The saturation field of a spin-½ Heisenberg strip with three sites, one square and four hexagons per cell

Each cell n ∈ ℤ has spins aₙ, bₙ and cₙ of length ½ (ħ = 1), and

H = H₀ − h Sᶻ_total, with H₀ = Σₙ [aₙ·bₙ − 0.25 (aₙ·cₙ + cₙ·aₙ₊₂ + cₙ·cₙ₊₁) + bₙ·bₙ₊₁].

Bracket h_sat, the least h at which the polarized state is a ground state.

Bounds are rounded outwards (lower ones down, upper ones up), but values after ≈ are rounded to the nearest.

The polarized state has ⟨H₀⟩ = 2 × 1/4 − 3 × 0.25 × 1/4 = 0.3125 per cell. A magnon (one spin lowered by a step) of momentum k costs an eigenvalue of h + T, where the Hermitian matrix T has

T_aa = −0.25, T_bb = −1.5 + cos k, T_cc = 0.5 − 0.25 cos k, T_ab = 0.5, T_ac = −0.125 (1 + e^(−2ik)), T_bc = 0.

With u = cos k, det(h + T) = h³ + 0.75uh² − 1.25h² − 0.3125u²h + 0.6875uh − 0.75h − 0.0625u³ + (5/32)u² − (5/32)u + 0.0625. This is h(h² − 0.5h − 0.375) at k = 0 and h³ − 2h² − 1.75h + 0.4375 at k = π. Over all k, the largest root in h occurs at k = π. Below it a magnon lowers the energy, so h_sat ≥ h₁ ≈ 2.606915.

For each spin let ν = ½ − Sᶻ and β = S⁺. Then, summing the quadratic form over sites, H = const + β†(h + T)β + V, with

V = Σₙ [ν(aₙ)ν(bₙ) − 0.25 [ν(aₙ)ν(cₙ) + ν(cₙ)ν(aₙ₊₂) + ν(cₙ)ν(cₙ₊₁)] + ν(bₙ)ν(bₙ₊₁)].

Magnons attract through ν(aₙ)ν(cₙ), ν(cₙ)ν(aₙ₊₂) and ν(cₙ)ν(cₙ₊₁), so h₁ might not suffice.

From above, H is the sum of the translates of

K = (1/2) (a₂·b₂ + a₃·b₃) − (1/4) (a₂·c₂ + c₁·a₃ + c₁·c₂) + b₂·b₃ − h[(1/2) (aᶻ₂ + aᶻ₃ + bᶻ₂ + bᶻ₃ + cᶻ₁ + cᶻ₂)],

whose polarized state lies below all its states with 1, 2, 3 and 4 magnons beyond h ≈ 2.606915, 1.406, 0.938 and 0.703 respectively (no larger number needs more than the highest of these), so h_sat ≤ 2.60692.

So 2.60691 ≤ h_sat ≤ 2.60692, which is within 0.00001 of h₁.

With coupling g on aₙ·cₙ + cₙ·aₙ₊₂ + cₙ·cₙ₊₁, the cluster c₁…a₄ confirms each h₁ as h_sat to 0.00001:

g | h₁ | reached at
−0.125 | 2.6120 | k = π
−0.375 | 2.6025 | k = π
−0.5 | 2.5985 | k = π
−0.75 | 2.5917 | k = π
−1 | 2.5860 | k = π